Symmetry sectors of spinless fermions on a triangular prism

The bonds ⟨ij⟩ are 1–2, 1–3, 1–4, 2–3, 2–5, 3–6, 4–5, 4–6, 5–6. N fermions have H = Σ [V nᵢnⱼ − t(cᵢ†cⱼ + cⱼ†cᵢ)]. Enclose the lowest eigenvalue E₀, and find its symmetry, for
  (a) N = 4; t = 3; V = −4
  (b) N = 4; t = −1; V = −2

The distance from E₀ to the levels of any other sector is rounded down.

(a) Label each site by its occupation, and order the creation operators by site. A symmetry relabels them, and reordering gives a sign. Split the 15 states by their signs under the site swap (1 4)(2 5)(3 6) and the site swap (1 4)(2 6)(3 5). In a sector, the amplitudes of a few configurations fix the rest, and each row below gives Hψ at one of them.

Sector (+ +), on 111010, 110110, 110101, 110011, 011011: [[−13, 0, 0, 0, 0], [0, −16, −6, 6, 0], [0, −6, −12, −6, 0], [0, 3, −3, −9, 3], [0, 0, 0, 12, −16]]. Its characteristic polynomial is x⁵ + 66x⁴ + 1617x³ + 17692x² + 78492x + 69264 = (x + 13)(x² + 22x + 24)(x² + 31x + 222). The factor x² + 22x + 24 first vanishes at −11 − √97 ≈ −20.85 and x² + 31x + 222 first vanishes at −31/2 − √73/2 ≈ −19.77. The lowest root is −11 − √97 ≈ −20.8489.

Sector (+ −), on 111100, 111010, 110110, 110011: [[−16, −6, 0, 0], [−3, −19, 0, 0], [0, 0, −16, 6], [0, 0, 3, −15]]. Each diagonal entry, less the sizes of the rest of its row, gives the start of a Gershgorin disc: −22, −22, −22, −18. So no level is below −22.

Sector (− +), on 111100, 111010, 110101, 110011: [[−16, −6, 6, 0], [−3, −19, 0, 6], [6, 0, −12, −6], [0, 6, −3, −15]]. Its polynomial is x⁴ + 62x³ + 1321x² + 11160x + 29160 = (x² + 22x + 81)(x² + 40x + 360). The factor x² + 40x + 360 first vanishes at −20 − 2√10 ≈ −26.32 and x² + 22x + 81 first vanishes at −11 − 2√10 ≈ −17.32. The lowest root is −20 − 2√10 ≈ −26.3246.

Sector (− −), on 111010, 110011: [[−13, 6], [6, −9]]. Gershgorin's discs start at −19, −15. So no level is below −19.

So E₀ = −20 − 2√10 ≈ −26.3246, in sector (− +). Every level of the other sectors is at least 4.32 higher. A bound from the fully symmetric sector alone would have been false.

(b) Split the 15 states by their signs under the site swap (1 4)(2 5)(3 6) and the site swap (1 4)(2 6)(3 5).

Sector (+ +), on 111010, 110110, 110101, 110011, 011011: [[−9, 0, 0, 0, 0], [0, −8, 2, −2, 0], [0, 2, −6, 2, 0], [0, −1, 1, −7, −1], [0, 0, 0, −4, −8]]. Its polynomial is x⁵ + 38x⁴ + 563x³ + 4054x² + 14152x + 19152 = (x + 9)(x² + 13x + 38)(x² + 16x + 56). The factor x² + 16x + 56 first vanishes at −8 − 2√2 ≈ −10.83 and x² + 13x + 38 first vanishes at −13/2 − √17/2 ≈ −8.56. The lowest root is −8 − 2√2 ≈ −10.8284.

Sector (+ −), on 111100, 111010, 110110, 110011: [[−8, 2, 0, 0], [1, −7, 0, 0], [0, 0, −8, −2], [0, 0, −1, −5]]. Gershgorin's discs start at −10, −8, −10, −6. So no level is below −10.

Sector (− +), on 111100, 111010, 110101, 110011: [[−8, 2, −2, 0], [1, −7, 0, −2], [−2, 0, −6, 2], [0, −2, 1, −5]]. Its polynomial is x⁴ + 26x³ + 239x² + 910x + 1180 = (x² + 10x + 20)(x² + 16x + 59). The factor x² + 16x + 59 first vanishes at −8 − √5 ≈ −10.24 and x² + 10x + 20 first vanishes at −5 − √5 ≈ −7.24. The lowest root is −8 − √5 ≈ −10.2361.

Sector (− −), on 111010, 110011: [[−9, −2], [−2, −7]]. Its polynomial is x² + 16x + 59. The lowest root is −8 − √5 ≈ −10.2361.

So E₀ = −8 − 2√2 ≈ −10.8284, in sector (+ +). Every level of the other sectors is at least 0.59 higher.